The zero-point energy of springs on a tetrahedron

Each site has a position x and a momentum p = −i∂/∂x. Enclose the lowest eigenvalue E₀ of
  (a) 2H = Σ pᵢ² + 3x₁² + 3x₂² + 3x₃² + 3x₄² + 2(x₁ − x₂)² + 2(x₁ − x₃)² + 2(x₁ − x₄)² + 2(x₂ − x₃)² + 2(x₂ − x₄)² + 2(x₃ − x₄)²
  (b) 2H = Σ pᵢ² + 4x₁² + 4x₂² + 4x₃² + 4x₄² + (x₁ − x₂)² + (x₁ − x₃)² + (x₁ − x₄)² + (x₂ − x₃)² + (x₂ − x₄)² + (x₃ − x₄)²
  (c) 2H = Σ pᵢ² + 2x₁² + 2x₂² + 2x₃² + 2x₄² + 3(x₁ − x₂)² + 3(x₁ − x₃)² + 3(x₁ − x₄)² + 3(x₂ − x₃)² + 3(x₂ − x₄)² + 3(x₃ − x₄)²
  (d) 2H = Σ pᵢ² + 3x₁² + 3x₂² + 3x₃² + 3x₄² + (x₁ − x₂)² + (x₁ − x₃)² + (x₁ − x₄)² + (x₂ − x₃)² + (x₂ − x₄)² + (x₃ − x₄)²

Bounds are rounded outwards (lower ones down, upper ones up), and the rounded matrix W has its diagonal lowered where the proof needs it. Percentages come from the rounded numbers as printed.

(a) The potential is xᵀKx/2, with K = [[9, −2, −2, −2], [−2, 9, −2, −2], [−2, −2, 9, −2], [−2, −2, −2, 9]]. Dropping the springs gives E₀ ≥ 2√3 ≥ 3.4641, and a product of Gaussians gives E₀ ≤ ½Σ√Kᵢᵢ = 6. The exact answer is ½ tr √K, so let W be a rounded, symmetric √K. With A = ∇ + Wx and R = K − W², 2H = A†·A + ΣWᵢᵢ + xᵀRx. If R is diagonally dominant then R ⪰ 0, and ½ tr W is a lower bound. The energy of the state exp(−xᵀWx/2) exceeds that by ¼ tr(RW⁻¹), which is at most (tr R)/(4w) if W ⪰ w > 0.

Take W = [[2.9, −0.4, −0.4, −0.4], [−0.4, 2.9, −0.4, −0.4], [−0.4, −0.4, 2.9, −0.4], [−0.4, −0.4, −0.4, 2.9]].
Then R = [[0.11, 0, 0, 0], [0, 0.11, 0, 0], [0, 0, 0.11, 0], [0, 0, 0, 0.11]], whose diagonal dominates by 0.11, 0.11, 0.11, 0.11. So E₀ ≥ 5.8. Gershgorin's discs give w = 1.7, and E₀ ≤ 5.8 + 0.44/(4·1.7) = 997/170 ≤ 5.8648.

Hence 5.8 ≤ E₀ ≤ 5.8648, a gap of 2.7% of the upper bound on what the springs add (5.8648 − 3.4641 = 2.4007). Numerically (uncertified) E₀ ≈ 5.8410, so the lower bound has 63% of the slack.

(b) Now K = [[7, −1, −1, −1], [−1, 7, −1, −1], [−1, −1, 7, −1], [−1, −1, −1, 7]]. Without springs, E₀ ≥ 4, and a product of Gaussians gives E₀ ≤ ½Σ√Kᵢᵢ = 2√7 ≤ 5.2916.

Take W = [[2.6, −0.2, −0.2, −0.2], [−0.2, 2.6, −0.2, −0.2], [−0.2, −0.2, 2.6, −0.2], [−0.2, −0.2, −0.2, 2.6]].
Then R = [[0.12, −0.04, −0.04, −0.04], [−0.04, 0.12, −0.04, −0.04], [−0.04, −0.04, 0.12, −0.04], [−0.04, −0.04, −0.04, 0.12]], whose diagonal dominates by 0, 0, 0, 0. So E₀ ≥ 5.2. Gershgorin's discs give w = 2, and E₀ ≤ 5.2 + 0.48/(4·2) = 5.26.

Hence 5.2 ≤ E₀ ≤ 5.26, a gap of 4.8% of the upper bound on what the springs add (5.26 − 4 = 1.26). Numerically E₀ ≈ 5.2426, so the lower bound has 71% of the slack.

(c) Now K = [[11, −3, −3, −3], [−3, 11, −3, −3], [−3, −3, 11, −3], [−3, −3, −3, 11]]. Without springs, E₀ ≥ 2√2 ≥ 2.8284, and a product of Gaussians gives E₀ ≤ ½Σ√Kᵢᵢ = 2√11 ≤ 6.6333.

Take W = [[3.1, −0.6, −0.6, −0.6], [−0.6, 3.1, −0.6, −0.6], [−0.6, −0.6, 3.1, −0.6], [−0.6, −0.6, −0.6, 3.1]].
Then R = [[0.31, 0, 0, 0], [0, 0.31, 0, 0], [0, 0, 0.31, 0], [0, 0, 0, 0.31]], whose diagonal dominates by 0.31, 0.31, 0.31, 0.31. So E₀ ≥ 6.2. Gershgorin's discs give w = 1.3, and E₀ ≤ 6.2 + 1.24/(4·1.3) = 837/130 ≤ 6.4385.

Hence 6.2 ≤ E₀ ≤ 6.4385, a gap of 6.6% of the upper bound on what the springs add (6.4385 − 2.8284 = 3.6101). Numerically E₀ ≈ 6.3196, so the lower bound has 50% of the slack.

(d) Now K = [[6, −1, −1, −1], [−1, 6, −1, −1], [−1, −1, 6, −1], [−1, −1, −1, 6]]. Without springs, E₀ ≥ 2√3 ≥ 3.4641, and a product of Gaussians gives E₀ ≤ ½Σ√Kᵢᵢ = 2√6 ≤ 4.8990.

Take W = [[2.3, −0.2, −0.2, −0.2], [−0.2, 2.3, −0.2, −0.2], [−0.2, −0.2, 2.3, −0.2], [−0.2, −0.2, −0.2, 2.3]].
Then R = [[0.59, −0.16, −0.16, −0.16], [−0.16, 0.59, −0.16, −0.16], [−0.16, −0.16, 0.59, −0.16], [−0.16, −0.16, −0.16, 0.59]], whose diagonal dominates by 0.11, 0.11, 0.11, 0.11. So E₀ ≥ 4.6. Gershgorin's discs give w = 1.7, and E₀ ≤ 4.6 + 2.36/(4·1.7) = 841/170 ≤ 4.9471, which does not improve on the earlier upper bound.

Take W = [[2.35, −0.25, −0.25, −0.25], [−0.25, 2.35, −0.25, −0.25], [−0.25, −0.25, 2.35, −0.25], [−0.25, −0.25, −0.25, 2.35]].
Then R = [[0.29, 0.05, 0.05, 0.05], [0.05, 0.29, 0.05, 0.05], [0.05, 0.05, 0.29, 0.05], [0.05, 0.05, 0.05, 0.29]], whose diagonal dominates by 0.14, 0.14, 0.14, 0.14. So E₀ ≥ 4.7. Gershgorin's discs give w = 1.6, and E₀ ≤ 4.7 + 1.16/(4·1.6) = 781/160 ≤ 4.8813.

Hence 4.7 ≤ E₀ ≤ 4.8813, a gap of 13% of the upper bound on what the springs add (4.8813 − 3.4641 = 1.4172). Numerically E₀ ≈ 4.8347, so the lower bound has 74% of the slack.